Closed-form bounds for a C₂₁H₁₅ radical with four hexagons in the Hubbard model

The molecule is C₂₁H₁₅, with the SMILES [CH2]c1cc(C=C)c2cc3cc4ccccc4cc3cc2c1. Its 21 carbons, numbered in that order, have one π orbital each, and the 24 bonds are 1–2–3–4–5–6, 7–8–…–21, 2–21, 4–7, 7–20, 9–18 and 11–16. The Hamiltonian is H = −t Σ hᵢⱼ + U Σ nᵢ↑nᵢ↓, where hᵢⱼ = Σσ (c†ᵢσ cⱼσ + h.c.) hops along a bond. Here t = 1 and U = 1, so energies are in units of t.

We bracket E₀, the lowest energy of this finite lattice model with 21 π electrons, from the bond graph and its spectrum. Working figures are rounded, while bounds come from interval arithmetic.

Bounds are rounded outwards (lower ones down, upper ones up), and working figures to the nearest. Gaps and percentages come from the printed bounds, and a percentage after “at least” is rounded down.

The graph is bipartite, with the 11 atoms 1, 3, 5, 7, 9, 11, 13, 15, 17, 19 and 21 on one sublattice and 10 on the other, so by Lieb's theorem the ground state has spin 1/2. Its adjacency matrix A has one zero eigenvalue, and the others are ±x, where y = x² solves y¹⁰ − 24y⁹ + 241y⁸ − … + 60 = 0. So x = 2.4941, 2.2634, 1.8717, 1.6156, 1.4142, 1.3681, 1.0632, 1, 0.6538 and 0.3374. Dropping the repulsion gives E₀ ≥ −2Σx ≥ −28.163.

Langer and Mattis's bound splits H − 5.25 by spin, into two copies of Tσ + 0.25Σsᵢ(nᵢσ − ½), where Tσ is one spin's hopping and sᵢ = 2nᵢ,−σ − 1 = ±1 is conserved. With s the diagonal matrix of those signs, each is at least −½tr√(A² + 0.0625 − 0.25(As + sA)). Changing sign on one sublattice reverses only the last term, so by concavity it can be dropped:
E₀ ≥ 5.25 − tr√(A² + 0.0625) ≈ 5.25 − 2(2.5066 + 2.2772 + 1.8883 + 1.6348 + 1.4361 + 1.3908 + 1.0922 + 1.0308 + 0.7000 + 0.4199) − 0.25 = −23.7534, and the certified bound is E₀ ≥ −23.754.

Counting closed walks avoids the eigenvalues. From tr A² = 48, Jensen's inequality gives E₀ ≥ 5.25 − 21√(16/7 + 0.0625) ≥ −26.931. The graph has 24 bonds, 35 two-bond paths, 49 three-bond paths, eight three-armed stars and four 6-cycles, so tr A⁴ = 2×24 + 4×35 = 188 and tr A⁶ = 2×24 + 12×35 + 6×49 + 12×8 + 12×4 = 906. The Gauss rule with these moments of y = x² has nodes at the roots of 822y² − 5001y + 4072, 0.9684 and 5.1156, with weights 14.3294 and 6.6706. It can only overestimate √(y + 0.0625), whose fourth derivative is negative, so E₀ ≥ −24.479, which recovers 77% of the 3.177 that Jensen lost.

For upper bounds, let the two spins fill the negative levels of −A with opposite staggered potentials ±Δ. At Δ = 0.05, with ω = √(x² + Δ²), each eigenvalue ±x contributes −x²/ω to the hopping energy and Δ/ω to the total staggered moment.

x | eigenvalues | ω | x²/ω | Δ/ω
2.4941 | 2 | 2.495 | 2.493 | 0.020
2.2634 | 2 | 2.264 | 2.263 | 0.022
1.8717 | 2 | 1.872 | 1.871 | 0.027
1.6156 | 2 | 1.616 | 1.615 | 0.031
1.4142 | 2 | 1.415 | 1.413 | 0.035
1.3681 | 2 | 1.369 | 1.367 | 0.037
1.0632 | 2 | 1.064 | 1.062 | 0.047
1.0000 | 2 | 1.001 | 0.999 | 0.050
0.6538 | 2 | 0.656 | 0.652 | 0.076
0.3374 | 2 | 0.341 | 0.334 | 0.147
0.0000 | 1 | 0.050 | 0.000 | 1.000

The hopping energy is −28.138, and the moment per atom is m = 0.0945. Each atom's double occupancy is (1 − mᵢ²)/4, and uneven moments only lower the total, so this spin-density wave's repulsion is at most 5.25(1 − m²) ≈ 5.203, and E₀ ≤ −22.935. A self-consistent unrestricted determinant reaches −23.004, with |n↑ − n↓| = 0.58 (1), 0.30 (21), 0.17 (19), 0.08 (17), 0.07 (2, 3), 0.05 (8), 0.04 (4, 6, 7, 10, 20), 0.03 (9), 0.02 (11, 13, 15, 18) and 0.01 (5, 12, 14, 16) on the atoms in brackets.

A product of singlets puts the six-electron ground state on the hexagons {2, 3, 4, 7, 20, 21} and {9, 10, 11, 16, 17, 18} (at most −6.6011 each) and the two-electron one on 5–6, 12–13 and 14–15 (0.5 − √4.25 = −1.5616 each), and leaves one electron on each of atoms 1, 8 and 19. The other nine bonds average to zero, so E₀ ≤ −17.886.

With the unrestricted determinant, −23.754 ≤ E₀ ≤ −23.004, a gap of 3.3% of that state's binding energy from separate atoms. A matrix-product state of bond dimension 200 reaches −23.349, so at least 46% of that gap is on the upper side. Redoing the closed-form constructions at other U gives:

U | E₀ ≥ | ≤ spin-density wave | ≤ product of singlets | gap to the best of these
0.5 | −25.816 | −25.543 | −19.847 | 1.1%
2 | −20.332 | −17.854 | −14.527 | 14%
4 | −15.469 | −10.958 | −9.822 | 41%
8 | −10.068 | −5.853 | −5.512 | 72%
16 | −5.679 | −2.981 | −2.859 | 91%